Quantum bond vibrations in heptalene, C₁₂H₁₀

In a Su–Schrieffer–Heeger model without Coulomb terms, 12 π electrons in all, each of spin ½, move on 12 carbon atoms, bonded along 1–2–3–4–5–6–7–8–9–10–11–12–1, 4–10. The one-electron matrix h has −t on each of the 13 bonds, and each t is the coordinate of its own untruncated oscillator, with the potential (t − 1)²/κ and the quantum ω. In units of an unstrained bond's hopping, κ = 0.4 and ω = 0.1. Enclose the ground energy E, counted from the free oscillators' zero-point energy.

Bounds are rounded outwards (lower ones down, upper ones up), and both terms of a bond's energy are rounded so as to lower it. The tables' gaps come from the printed numbers.

At t = 1, det(x + h) = x(x − 1)(x + 1)(x² − 3)(x³ + x² − 3x − 1)(x⁴ − x³ − 5x² + 3x + 4). The occupied Hückel levels are −2.278, −1.732, −1.481, −1.317, −1.000, 0, which before rounding give −15.618. A Lewis structure that doubles 1–12, 2–3, 4–5, 6–7, 8–9, 10–11, at t = 1.4, gives E ≤ −6·2.4 = −14.4.

At any geometry the electrons' energy is at least −tr|X|, with X = h − μ, and tr|X| ≤ tr(A + XA⁻¹X)/2 for every matrix A > 0. That is quadratic in the t's, so H lies above a set of softened harmonic oscillators. For μ = 0 and a diagonal A, each atom adds −A/2. A bond gains −ct², with c the mean of 1/A on its two atoms, and its ground energy is −c/(1 − κc) + (ω/2)(√(1 − κc) − 1).
A = 1.9, as in McClelland's bound, gives E ≥ −12·0.95 − 13(0.6667 + 0.0056) = −20.1399. Better, take A = 1.8 on the ten atoms with two bonds and 2.2 on the two atoms with three bonds:
eight bonds of type 2–2: c = 5/9, 1 − κc = 7/9, energy −0.7143 − 0.006
four bonds of type 2–3: c = 50/99, 1 − κc = 79/99, energy −0.633 − 0.0054
one bond of type 3–3: c = 5/11, 1 − κc = 9/11, energy −0.5556 − 0.0048
So E ≥ −(10·1.8 + 2·2.2)/2 − 8·0.7203 − 4·0.6384 − 1·0.5604 = −20.0764.

From above, relaxing the bonds to t = 1 + κp, with p the bond order, moves the levels to −2.80, −2.17, −1.84, −1.62, −1.27, 0, at an elastic cost of 1.898. From the unrounded levels, that determinant gives E ≤ −17.514, and mixing in states with one phonon and one electron–hole pair gives E ≤ −17.555 (20 ms). The unrounded levels' HOMO–LUMO gap goes from 0.311 to 0.399. The tables give upper minus lower bound relative to the upper bound's gain over Hückel, here 1.937. The choice A = |X|, with μ at the Fermi level, makes the inequality exact at one geometry. At the relaxed one its diagonal is 1.56, 1.61, 1.53, 1.87, 1.53, 1.61, 1.56, 1.61, 1.53, 1.87, 1.53, 1.61. The first two rows are worked above, and each later bound is a separate certificate with a full matrix A.
A | E ≥ | gap
a number | −20.1399 | 133%
by number of bonds | −20.0764 | 130%
|X| with every t ≈ 1.24 | −17.773 | 11%
|X| at the relaxed geometry | −17.740 | 9.6%
optimized (10 ms) | −17.710 | 8.0%

At the relaxed geometry the comparison potential touches the true one and is convex, so for classical nuclei that geometry is the global minimum (to 10⁻⁶ in energy). The optimized A leaves frequencies of 0.55, 0.57, 0.59, 0.63, 0.66, 0.73, 0.73, 0.75, 0.82, 0.84, 0.86, 0.87, 0.90 times ω. Against the determinant it loses 0.196, 9.9% of that in the potential's minimum and 90.1% in zero-point energy, while the phonon admixture gains 0.041. Uncertified:
bonds | Hückel p | relaxed t | mean t in the lower bound
1–2, 1–12, 6–7, 7–8 | 0.62 | 1.25 | 1.24
2–3, 5–6, 8–9, 11–12 | 0.67 | 1.27 | 1.27
3–4, 4–5, 9–10, 10–11 | 0.54 | 1.21 | 1.22
4–10 | 0.50 | 1.20 | 1.19

one change | range of relaxed t | E ≥, relaxed A | E ≥, optimized A | E ≤ | gap
ω = 0.03 | as above | −17.583 | −17.579 | −17.528 | 2.7%
ω = 0.3 | as above | −18.190 | −18.023 | −17.615 | 20%
ω = 0.5 | as above | −18.640 | −18.294 | −17.662 | 31%
ω = 1 | as above | −19.765 | −18.886 | −17.751 | 53%
κ = 0.1 | 1.05 to 1.07 | −16.147 | −16.146 | −16.104 | 8.6%
κ = 0.2 | 1.10 to 1.14 | −16.676 | −16.669 | −16.588 | 8.4%
κ = 0.3 | 1.15 to 1.20 | −17.206 | −17.190 | −17.072 | 8.1%
κ = 1.2 | 1.39 to 2.06 | unstable | −21.914 | −21.582 | 5.6%
κ = 1.5 | 1.45 to 2.36 | unstable | −23.544 | −23.182 | 4.8%